Certifying the spin gap of a C₁₀H₈ anion with one triangle and one pentagon in the extended Hubbard model

The neutral parent is C₁₀H₈, with the SMILES C=CC1=CC=CC1=C1C=C1. Its 10 carbons, numbered in that order, have one π orbital each, and the 11 bonds are 1–2–…–10, 3–7 and 8–10. The Hamiltonian is H = −t Σ hᵢⱼ + U Σ nᵢ↑nᵢ↓ + V Σ (nᵢ − 1)(nⱼ − 1), where hᵢⱼ = Σσ (c†ᵢσ cⱼσ + h.c.) hops along a bond. Here t = 1, U = 4 and V = 1 on the bonds, so energies are in units of t.

For 11 π electrons in this finite lattice model, E(S) is the lowest energy with total spin S. Which spin lies lowest, and by how much?

Bounds are rounded outwards (lower ones down, upper ones up). Gaps and percentages come from the rounded numbers.

The Hückel levels are −2.412, −1.915, −1.267, −0.673, −0.429, 0.703, 1, 1.155, 1.722 and 2.116, so 11 free electrons leave an open shell, with one in the orbital at 0.703. Atom by atom, the frontier orbital is (0.49, −0.35, −0.25, 0.31, 0.03, −0.33, 0.21, 0.44, −0.26, −0.26) at 0.703. The table has the first four of the five possible spins.

S | multiplets | free electrons | E(S) ≤ (Lanczos vector)
1/2 | 27,720 | −12.69 | −4.153
3/2 | 19,800 | −11.26 | −3.396
5/2 | 4,950 | −9.43 | −2.211
7/2 | 440 | −6.44 | −0.651

The trial states suggest Δ = E(3/2) − E(1/2) ≈ 0.757, but a positive lower bound on Δ needs a lower bound on E(3/2) above −4.153. We minimize ⟨H⟩ over moments for which ⟨A†B⟩ is a positive semidefinite matrix, and verify the dual solution in interval arithmetic. The sector enters as ⟨A†Z⟩ = 0 for Z = Σnᵢ − 11 and the total Sᶻ − S and S⁺, which annihilate a multiplet's top state. Moments are averaged over the symmetry (9↔10). Rung 0 draws A and B from 1, cᵢσ, nᵢ, nᵢ↑nᵢ↓, cᵢ↑cᵢ↓ and the spins Sᵢ, and each later rung adds a family, all together with adjoints, spin-rotated images and i ↔ j.

rung | added | moments | seconds | E(1/2) ≥ | E(3/2) ≥ | Δ ≥ | Δ ≤
0 | – | 505 and 505 | 0.7 | −9.155 | −7.847 | −3.694 | 5.759
1 | nᵢ↓cᵢ↑ on the 10 atoms | 725 and 725 | 1.1 | −6.321 | −5.530 | −1.377 | 2.925
2 | c†ᵢσ cⱼσ′ and cᵢσ cⱼσ′ on the 11 bonds | 2031 and 2031 | 15 | −5.025 | −4.295 | −0.142 | 1.629
3 | Sᶻᵢcⱼ↑ + S⁻ᵢcⱼ↓ on the 11 bonds | 2808 and 2808 | 29 | −4.737 | −4.077 | 0.076 | 1.341
4 | nᵢcⱼ↑ on the 11 bonds | 4089 and 4089 | 71 | −4.567 | −3.884 | 0.269 | 1.171

Rung 3 is the first to prove Δ > 0, and the last bracket is 119% as wide as the expected gap. For the other spins, rung 2 without the condition on S⁺ gives E(S) ≥ −2.945 for all S ≥ 5/2. So the ground state is a doublet, and these bounds put every other spin at least 0.269 higher. The differences of each rung's two lower bounds, 0.791, 0.730, 0.660 and 0.683 from rung 1 on, are only estimates. At rung 2, a rotation-invariant mixture with only ⟨S²⟩ ≥ 15/4 has 881 moments and gives E(3/2) ≥ −5.009, a loss of 0.714. Keeping Sᶻ = 3/2 but dropping the condition on S⁺ gives −4.300, a loss of 0.005.

Some uncertified moments at rung 4, beside the symmetry-averaged trial states', are:

moment | S = 1/2, optimum | S = 1/2, trial | S = 3/2, optimum | S = 3/2, trial
⟨Sᶻ₁⟩ | 0.037 | −0.004 | 0.303 | 0.408
⟨Sᶻ₂⟩ | −0.002 | 0.002 | 0.094 | 0.151
⟨Sᶻ₃⟩ | 0.015 | −0.005 | 0.076 | 0.068
⟨Sᶻ₄⟩ | 0.019 | −0.007 | 0.126 | 0.135
⟨Sᶻ₅⟩ | 0.001 | −0.003 | 0.061 | −0.029
⟨Sᶻ₆⟩ | 0.030 | −0.009 | 0.142 | 0.162
⟨Sᶻ₇⟩ | −0.002 | 0.003 | 0.057 | 0.004
⟨Sᶻ₈⟩ | 0.024 | −0.065 | 0.048 | −0.019
⟨h₁₂⟩ | 1.382 | 1.504 | 0.892 | 0.615
⟨h₂₃⟩ | 0.902 | 0.726 | 1.062 | 1.157
⟨h₃₄⟩ | 1.078 | 1.165 | 0.900 | 0.745
⟨h₃₇⟩ | 0.882 | 0.976 | 0.815 | 0.835
⟨h₄₅⟩ | 1.147 | 1.136 | 1.109 | 1.264
⟨h₅₆⟩ | 1.169 | 1.231 | 1.026 | 1.024
⟨h₆₇⟩ | 1.024 | 1.074 | 0.964 | 1.017
⟨h₇₈⟩ | 0.974 | 0.830 | 0.990 | 0.963
electrons per orbital at −0.429 | 1.712 | 1.836 | 1.296 | 1.117
electrons per orbital at 0.703 | 0.516 | 0.207 | 0.855 | 0.887
electrons per orbital at 1.000 | 0.752 | 1.000 | 0.921 | 1.000
electrons per orbital at 1.155 | 0.240 | 0.155 | 0.342 | 0.256
electrons per orbital at 1.722 | 0.115 | 0.102 | 0.149 | 0.129

For other values of V the first rungs give these lower bounds on Δ.

V | E(1/2) ≤ | E(3/2) ≤ | difference | rung 1 | rung 2
0 | −3.147 | −2.527 | 0.620 | −0.603 | −0.161
0.5 | −3.597 | −2.914 | 0.683 | −0.972 | −0.158
2 | −5.771 | −4.874 | 0.897 | −2.475 | −0.081
4 | −13.433 | −12.810 | 0.623 | −4.479 | −0.383